Two strictly correlated electrons in a dot of 10 squares

In the continuous plane, the density ρ is constant on unit squares, listed with their lowest corners: A (0,0) 0.3, B (0,1) 0.15, C (1,1) 0.3, D (2,1) 0.45, E (0,2) 0.1, F (1,2) 0.15, G (2,2) 0.25, H (0,3) 0.05, J (1,3) 0.1, K (2,3) 0.15. Pairs at distance d repel with w = 1/d. V is the least mean repulsion of any plan, a joint distribution of the 2 positions with density ρ.

Bounds on V are rounded outwards (lower ones down, upper ones up). Gaps come from the printed numbers.

With ∫rρ = (3.25, 3.8) and ∫r²ρ ≈ 15.93, the mean d² of a pair is at most about 2(15.93 − 25/2) = 6.86, which would need a fixed centre of mass. As w is falling and convex in d², V ≥ 0.381.

A plan on cell centres becomes a continuous one, with the same distances, when all particles slide together across their cells. This one gives V ≤ 0.476:
probability | cells | d² | repulsion, rounded
0.05 | AD | 5 | 0.447
0.05 | AF | 5 | 0.447
0.2 | AG | 8 | 0.354
0.15 | BD | 4 | 0.500
0.05 | CG | 2 | 0.707
0.1 | CJ | 4 | 0.500
0.15 | CK | 5 | 0.447
0.1 | DE | 5 | 0.447
0.1 | DF | 2 | 0.707
0.05 | DH | 8 | 0.354

For a lower bound, take any plan and round each coordinate up or down at random, independently and without bias, to a mesh of spacing h. That adds a variance of h²/6 on average, so if w″ ≤ κ the repulsion rises by at most κh²/6 for each pair and axis, or κh²/3 in all. Lowering 1/d to (3c² − d²)/(2c³) for d < c makes κ = 2/c³. Whatever the plan, each cell's weight goes equally to its corners, giving node occupations m. So for any potential u on the nodes, the rounded plan costs at least the mesh bound, Σmu + min(repulsion − Σu), minimized over all their configurations. For h = 1 and c = 2.4, with an optimal u rounded:
y = 0, x = 0, 1: m = 0.075, 0.075; u = 0.008, 0.047
y = 1, x = 0, 1, 2, 3: m = 0.1125, 0.1875, 0.1875, 0.1125; u = 0.079, 0.175, 0.211, 0.135
y = 2, x = 0, 1, 2, 3: m = 0.0625, 0.175, 0.2875, 0.175; u = 0.096, 0.243, 0.279, 0.171
y = 3, x = 0, 1, 2, 3: m = 0.0375, 0.1, 0.1625, 0.1; u = 0.076, 0.152, 0.203, 0.112
y = 4, x = 0, 1, 2, 3: m = 0.0125, 0.0375, 0.0625, 0.0375; u = 0, 0.039, 0.056, 0.036
Rounded down, Σmu is 0.3277 and the minimum is 0.0661, with particles at (1, 1) and (2, 3).

Finer meshes, with upper bounds from sliding plans across cells of side h (the best of which stands for V in gap/V), give
h | nodes | c | mesh bound | κh²/3, rounded up | V ≥ | V ≤ | gap/V | time
1 | 18 | 2.4 | 0.393 | 0.049 | 0.344 | 0.476 | 31% | 0.02 s
1/2 | 55 | 2.3 | 0.411 | 0.014 | 0.397 | 0.439 | 9.8% | 0.03 s
1/3 | 112 | 2.2 | 0.4182 | 0.0070 | 0.4112 | 0.4317 | 4.8% | 0.05 s
1/4 | 189 | 2.1 | 0.4218 | 0.0045 | 0.4173 | 0.4294 | 2.8% | 0.08 s
1/6 | 403 | 2 | 0.4245 | 0.0024 | 0.4221 | 0.4280 | 1.4% | 0.3 s
1/8 | 697 | 2 | 0.4249 | 0.0014 | 0.4235 | 0.4274 | 0.91% | 0.7 s

Averages over the finest plan (uncertified):
one electron in | its partner's position | distance
A, around (0.5, 0.5) | (2.1, 2.3) | 2.5
B, around (0.5, 1.5) | (2.7, 2.0) | 2.3
C, around (1.5, 1.5) | (2.2, 3.0) | 2.3
D, around (2.5, 1.5) | (0.7, 2.3) | 2.3
E, around (0.5, 2.5) | (2.5, 1.5) | 2.3
F, around (1.5, 2.5) | (1.8, 0.7) | 2.2
G, around (2.5, 2.5) | (0.7, 0.9) | 2.4
H, around (0.5, 3.5) | (2.1, 1.5) | 2.6
J, around (1.5, 3.5) | (2.0, 1.3) | 2.3
K, around (2.5, 3.5) | (1.5, 1.4) | 2.3